Free energy of the spin-½ XXZ model on the edge-decorated diamond lattice at T = 6

The infinite edge-decorated diamond lattice has sites A to F in each cell (x,y,z). The bonds are A–B, A–F(0,0,−1), B–C, B–D, B–E(−1,0,0), C–F(0,−1,0), D–F, E–F and their translates, where a bare letter means cell 0. Each site has Pauli matrices X, Y, Z, and H is the sum of −XᵢXⱼ − YᵢYⱼ − 2 ZᵢZⱼ over bonds. Bound f = −T ln tr e^(−H/T) per site.

Bounds are rounded outwards (lower ones down, upper ones up). Gaps and their scale Δ come from the printed numbers, and Δ is rounded up.

Cover the lattice with copies of a tile of N sites. The product of their Gibbs states gives Nf ≤ −T ln tr e^(−H_tile/T) + ⟨cut bonds⟩ (Gibbs–Bogoliubov). For a lower bound, put bonds related by H's symmetries in one class, and divide each coupling in the tile by the share of its class that the tiles keep. H is then the mean of that tiling's symmetric images, and as f is concave in H, Nf is at least the scaled tile's free energy.

The tile 1 = A, 2 = B, 3 = C, 4 = D, 5 = E, 6 = F has the trace 2e^(5/3) + 2e^(1.18) + 2e^(1.14) + 2e^(1.09) + e^(1.07) + … ≈ 91.787, and the cut bonds average zero, so f ≤ −4.5194. Scaling 1–2, 2–3, 2–4, 4–6, 5–6 by 8/5 makes the trace 2e^(8/3) + 2e^(1.89) + 2e^(1.83) + 2e^(1.75) + e^(1.71) + … ≈ 147.64, so f ≥ −4.9948.

These are the bounds from the most compact tiles found, with times that leave out that search.
N | bonds kept | f ≥ | f ≤ | time
6 | 5 of 8 | −4.9948 | −4.5194 | 0.01 s
12 | 11 of 16 | −4.9336 | −4.5543 | 2 s

Now order the sites by z, then y, then x, then letter. Give each a shield, a few earlier sites, and let h be its bonds to earlier sites. By strong subadditivity, f is at least the mean over sites of ⟨h⟩ − T[S(site and shield) − S(shield)]. Each term alone is at least −T ln λmax(R), where R is e^(−h/T) traced over the site.
A has the earlier neighbour F(0,0,−1), and R = 2.152. Its shield then grows by E(−1,0,0), F(0,−1,0), F(1,−1,0), F(0,1,−1).
B has the earlier neighbours A, E(−1,0,0), and R has eigenvalues 2.000, 2.183, 2.535 (×2). Its shield then grows by F(0,−1,0), F(1,−1,0), F(0,1,−1).
C has the earlier neighbours B, F(0,−1,0), and R has eigenvalues 2.000, 2.183, 2.535 (×2).
D has the earlier neighbour B, and R = 2.152. Its shield then grows by F(1,−1,0), F(0,1,−1), F(1,0,−1), F(−1,0,0).
E has no earlier neighbour, and R = 2.000. Its shield then grows by D, F(1,−1,0), F(1,0,−1), F(0,1,−1), F(1,1,−1).
F has the earlier neighbours E, D, and R has eigenvalues 2.000, 2.183, 2.535 (×2). Its shield then grows by F(0,1,−1), F(−1,0,0), F(1,−1,0).
So −ln(2.152 × 2.535 × 2.535 × 2.152 × 2.000 × 2.535) gives f ≥ −5.02. The Markov entropy decomposition instead minimizes that mean over density matrices that agree wherever their images under H's symmetries overlap, with shields grown to k sites. Its gap to the best tiling's f ≤ −4.5543 is given relative to Δ = 0.584, the most that the best lower bound lets f lie below −T ln 2.
k | unknown averages | f ≥ | gap/Δ | time
1 | 6 | −4.8025 | 43% | 0.2 s
2 | 12 | −4.7890 | 40% | 0.2 s
3 | 62 | −4.7423 | 32% | 0.6 s
4 | 262 | −4.7420 | 32% | 2 s
5 | 1141 | −4.7419 | 32% | 12 s

These are some uncertified averages in the density matrices that attain those bounds, with a dash where none of them holds the sites.
average | k = 1 | k = 2 | k = 5
⟨XX⟩ on A, B | 0.107 | 0.108 | 0.110
⟨ZZ⟩ on A, B | 0.346 | 0.329 | 0.295
⟨ZZ⟩ on A, E(−1,0,0) | 0.212 | 0.120 | 0.096
⟨ZZ⟩ on F(0,0,−1), E(−1,0,0) | – | 0.046 | 0.030
⟨ZZ⟩ on B, F(0,−1,0) | 0.752 | 0.738 | 0.094
⟨ZZ⟩ on D, F(1,−1,0) | – | 0.050 | 0.010
⟨ZZ⟩ on B, F(1,−1,0) | – | 0.135 | 0.022

With translations as the only lattice symmetry, k = 3 gives −4.7447. For comparison, the high-temperature series −T ln 2 − 4T⁻¹ + (8/3)T⁻² + 10T⁻³ is no bound. It is set beside the bounds on f here.
T | k = 3 ≥ | tiles ≤ | series
24 | −16.798 | −16.746 | −16.797
12 | −8.632 | −8.532 | −8.627
6 | −4.743 | −4.554 | −4.705
3 | −3.104 | −2.748 | −2.746
3/2 | −2.694 | −2.054 | 0.442